Frustrating spins 1 and 5/2 on an offset stack of two triangles

Sites 1, 2, 5, 6 have spin s = 5/2; sites 3, 4 have spin s = 1. H = Σ J Sᵢ·Sⱼ over 9 bonds:
J = 2 on 1–3, 2–4, 4–5, 4–6
J = 1 on 1–2, 3–4
J = x on 2–3, 3–5, 5–6
As x rises from 0, bound the first point x* at which the ground state's total spin changes.

Bounds are rounded outwards (lower ones down, upper ones up), and the intercepts and slopes of the states' lines are rounded up. Percentages come from the printed bounds.

Write H = A + xB. For x ≤ 0, Lieb–Mattis applies to the sublattices {1,4} and {2,3,5,6}, of spins 5/2 + 1 = 7/2 and 3×5/2 + 1 = 17/2, so S = 5. Let E be the lowest energy with S = 5, and F that of the other 12 sectors. Certified diagonalization (<0.1 s) gives, at x = 0:
S | multiplets | energy ≥ | slope ⟨B⟩ ≤
1 | 117 | −24.118 | −4.910
2 | 171 | −25.981 | −2.509
3 | 198 | −27.896 | 0.891
4 | 198 | −29.838 | 5.291
5 | 175 | −31.796 | 10.690
6 | 137 | −29.338 | 10.182
7 | 96 | −25.911 | 9.758
8 | 60 | −21.268 | 9.501
The 5 sectors left out have energy ≥ −22.412.

Split B into solvable pieces, with S(…) summing spins:
  S₅·S(3,6) ≥ −(5/2)×(7/2 + 1) = −11.25
  S₂·S₃ ≥ −1×(5/2 + 1) = −3.5
So B ≥ −11.25 − 3.5 = −14.75. By Weyl, F ≥ −29.838 − 14.75x while E's state at x = 0 gives E ≤ −31.795 + 10.69x, so x* ≥ 1.957/25.44 ≥ 0.0769.

E and F are concave, so they lie above their chords and below their states' lines ⟨A⟩ + x⟨B⟩. The spin holds while one of E's lines is under F's chords, and has changed once one of F's lines is under E's chords. A coarse scan first finds the spin changed at x = 0.5, so start there.
x = 0.5: E ≥ −26.664 with line −31.313 + 9.3x, and F ≥ −27.794 (S = 3) with line −27.515 − 0.556x.
  −31.795 + 10.69x minus F's chord is −1.957 at 0 and 1.344 at 0.5, so x* ≥ 0.5×1.957/3.301 ≥ 0.296.
  S = 4's line from x = 0, −29.837 + 5.291x, minus E's chord is 1.959 at 0 and −0.5275 at 0.5, so x* ≤ 0.5×1.959/2.4865 ≤ 0.394.
x = 0.35: E ≥ −28.132 with line −31.674 + 10.124x, and F ≥ −28.11 (S = 4) with line −29.695 + 4.533x.
  [0, 0.35] is safe: at worst, at 0.35, −28.130 < −28.110.
  −31.674 + 10.124x minus F's chord is −0.0206 at 0.35 and 1.182 at 0.5, so x* ≥ 0.35 + 0.15×0.0206/1.2026 ≥ 0.3525.
  −29.695 + 4.533x minus E's chord is 0.02355 at 0.35 and −0.7645 at 0.5, so x* ≤ 0.35 + 0.15×0.02355/0.78805 ≤ 0.3545.
x = 0.355: E ≥ −28.0809 with line −31.6688 + 10.107x, and F ≥ −28.0867 (S = 4) with line −29.6899 + 4.5164x.
  −31.6688 + 10.107x minus F's chord is −0.02135 at 0.35 and 0.005885 at 0.355, so x* ≥ 0.35 + 0.005×0.02135/0.027235 ≥ 0.3539.
  −29.6899 + 4.5164x minus E's chord is 0.02284 at 0.35 and −0.005678 at 0.355, so x* ≤ 0.35 + 0.005×0.02284/0.028518 ≤ 0.3541.

So 0.3539 ≤ x* ≤ 0.3541. The width is 0.057% of the lower end, and Weyl's bound reached 22% of that end. To first order in x, S = 4 would cross at (−29.838 + 31.796)/(10.69 − 5.291) ≈ 0.363. Classical spins start to cant near 0.339. Further diagonalization finds a ground state with S = 4 at x = 0.355; S = 3 at x = 0.5; S = 1 at x = 1; S = 0 at x = 1.5 and 2; S = 1 at x = 3; S = 2 at x = 5 and 10.